Positive operators on three qubits: is AB + BA ≥ 0?

X, Y, Z are Pauli matrices, and a string is a product of them. Show that A and B are nonnegative, and decide whether AB + BA ≥ 0, as it would be for numbers.
  (a) A = 6 + 3Z₁ − 2Z₂ − Z₃; B = 7 − 3Y₁Y₂ − 3Y₁Y₃
  (b) A = 6 + 2Z₁ + Z₂ + 3Z₃; B = 5 + 3Y₁Y₂ + 2Y₁Y₃
  (c) A = 9 − 3Z₁ + 2Z₂ + 4Z₃; B = 4 + 2Y₁Y₂ − Y₁Y₃
  (d) A = 5 − 2Z₁ − Z₂ + 2Z₃; B = 8 + 4Y₁Y₂ + 4Y₁Y₃

Bounds are rounded outwards (lower ones down, upper ones up).

(a) A sum Σ aP of mutually anticommuting strings squares to Σ a², so it is at least −√(Σ a²). Splitting the terms into such groups,
  3Z₁ − 2Z₂ − Z₃ ≥ −6 (term by term)
and A ≥ 0. Likewise
  −3Y₁Y₂ − 3Y₁Y₃ ≥ −6 (term by term)
and B ≥ 1. If A and B commuted, that would settle it. But AB − BA = 18iX₁Y₂ + 18iX₁Y₃ − 12iY₁X₂ − 6iY₁X₃.

Anticommuting pairs drop out of the symmetric product: AB + BA = 84 + 42Z₁ + 12Y₁Z₂Y₃ − 28Z₂ + 6Y₁Y₂Z₃ − 14Z₃ − 36Y₁Y₂ − 36Y₁Y₃. The question is whether M = AB + BA = 84 + 2H is nonnegative, where H = 21Z₁ + 6Y₁Z₂Y₃ − 14Z₂ + 3Y₁Y₂Z₃ − 7Z₃ − 18Y₁Y₂ − 18Y₁Y₃.

Take the state (unnormalized, with Z = 1 on ↑):
  |↑↑↓⟩ + |↑↓↑⟩ + 4|↓↑↑⟩ − |↓↓↓⟩ on sites 1, 2 and 3, with ⟨Z₁⟩ = −15/19, ⟨Z₂⟩ = ⟨Z₃⟩ = 15/19, ⟨Y₁Y₂⟩ = ⟨Y₁Y₃⟩ = 10/19, ⟨Y₁Y₂Z₃⟩ = ⟨Y₁Z₂Y₃⟩ = 6/19
This gives ⟨H⟩ = 21·(−15/19) + 6·(6/19) − 14·(15/19) + 3·(6/19) − 7·(15/19) − 18·(10/19) − 18·(10/19) = −936/19 ≤ −49.2631. Then ⟨M⟩ = 84 + 2·(−936/19) = −276/19 ≤ −14.5263, so the inequality is false. M's least eigenvalue (uncertified) is about −14.641.

(b) Grouping the terms,
  2Z₁ + Z₂ + 3Z₃ ≥ −6 (term by term)
and A ≥ 0. Likewise
  3Y₁Y₂ + 2Y₁Y₃ ≥ −5 (term by term)
and B ≥ 0. But AB − BA = −12iX₁Y₂ − 8iX₁Y₃ − 6iY₁X₂ − 12iY₁X₃.

Now AB + BA = 60 + 20Z₁ + 4Y₁Z₂Y₃ + 10Z₂ + 18Y₁Y₂Z₃ + 30Z₃ + 36Y₁Y₂ + 24Y₁Y₃. The question is whether M = AB + BA = 60 + 2H is nonnegative, where H = 10Z₁ + 2Y₁Z₂Y₃ + 5Z₂ + 9Y₁Y₂Z₃ + 15Z₃ + 18Y₁Y₂ + 12Y₁Y₃.

Take the state:
  |↑↑↓⟩ + |↑↓↑⟩ − |↓↑↑⟩ + 3|↓↓↓⟩ on sites 1, 2 and 3, with ⟨Z₁⟩ = ⟨Z₂⟩ = ⟨Z₃⟩ = ⟨Y₁Y₂⟩ = ⟨Y₁Y₃⟩ = −2/3, ⟨Y₁Y₂Z₃⟩ = ⟨Y₁Z₂Y₃⟩ = 1/3
This gives ⟨H⟩ = 10·(−2/3) + 2·(1/3) + 5·(−2/3) + 9·(1/3) + 15·(−2/3) + 18·(−2/3) + 12·(−2/3) = −109/3 ≤ −36.3333. Then ⟨M⟩ = 60 + 2·(−109/3) = −38/3 ≤ −12.6666, so the inequality is false. M's least eigenvalue is about −12.831.

(c) Grouping the terms,
  −3Z₁ + 2Z₂ + 4Z₃ ≥ −9 (term by term)
and A ≥ 0. Likewise
  2Y₁Y₂ − Y₁Y₃ ≥ −3 (term by term)
and B ≥ 1. But AB − BA = 12iX₁Y₂ − 6iX₁Y₃ − 8iY₁X₂ + 8iY₁X₃.

Now AB + BA = 72 − 24Z₁ − 4Y₁Z₂Y₃ + 16Z₂ + 16Y₁Y₂Z₃ + 32Z₃ + 36Y₁Y₂ − 18Y₁Y₃. The question is whether M = AB + BA = 72 + 2H is nonnegative, where H = −12Z₁ − 2Y₁Z₂Y₃ + 8Z₂ + 8Y₁Y₂Z₃ + 16Z₃ + 18Y₁Y₂ − 9Y₁Y₃.

Take the state:
  |↑↑↑⟩ + 7|↑↓↓⟩ − 2|↓↑↓⟩ + |↓↓↑⟩ on sites 1, 2 and 3, with ⟨Z₁⟩ = 9/11, ⟨Z₂⟩ = −9/11, ⟨Z₃⟩ = −51/55, ⟨Y₁Y₂⟩ = −6/11, ⟨Y₁Y₃⟩ = 18/55, ⟨Y₁Y₂Z₃⟩ = 26/55, ⟨Y₁Z₂Y₃⟩ = −2/11
This gives ⟨H⟩ = −12·(9/11) − 2·(−2/11) + 8·(−9/11) + 8·(26/55) + 16·(−51/55) + 18·(−6/11) − 9·(18/55) = −438/11 ≤ −39.8181. Then ⟨M⟩ = 72 + 2·(−438/11) = −84/11 ≤ −7.6363, so the inequality is false. M's least eigenvalue is about −7.814.

(d) Grouping the terms,
  −2Z₁ − Z₂ + 2Z₃ ≥ −5 (term by term)
and A ≥ 0. Likewise
  4Y₁Y₂ + 4Y₁Y₃ ≥ −8 (term by term)
and B ≥ 0. But AB − BA = 16iX₁Y₂ + 16iX₁Y₃ + 8iY₁X₂ − 16iY₁X₃.

Now AB + BA = 80 − 32Z₁ − 8Y₁Z₂Y₃ − 16Z₂ + 16Y₁Y₂Z₃ + 32Z₃ + 40Y₁Y₂ + 40Y₁Y₃. The question is whether M = AB + BA = 80 + 8H is nonnegative, where H = −4Z₁ − Y₁Z₂Y₃ − 2Z₂ + 2Y₁Y₂Z₃ + 4Z₃ + 5Y₁Y₂ + 5Y₁Y₃.

Take the state:
  3|↑↑↓⟩ + |↑↓↑⟩ − |↓↑↑⟩ + |↓↓↓⟩ on sites 1, 2 and 3, with ⟨Z₁⟩ = ⟨Z₂⟩ = 2/3, ⟨Z₃⟩ = ⟨Y₁Y₂⟩ = ⟨Y₁Y₃⟩ = −2/3, ⟨Y₁Y₂Z₃⟩ = 1/3, ⟨Y₁Z₂Y₃⟩ = −1/3
This gives ⟨H⟩ = −4·(2/3) + 1/3 − 2·(2/3) + 2·(1/3) + 4·(−2/3) + 5·(−2/3) + 5·(−2/3) = −37/3 ≤ −12.3333. Then ⟨M⟩ = 80 + 8·(−37/3) = −56/3 ≤ −18.6666, so the inequality is false. M's least eigenvalue is about −18.751.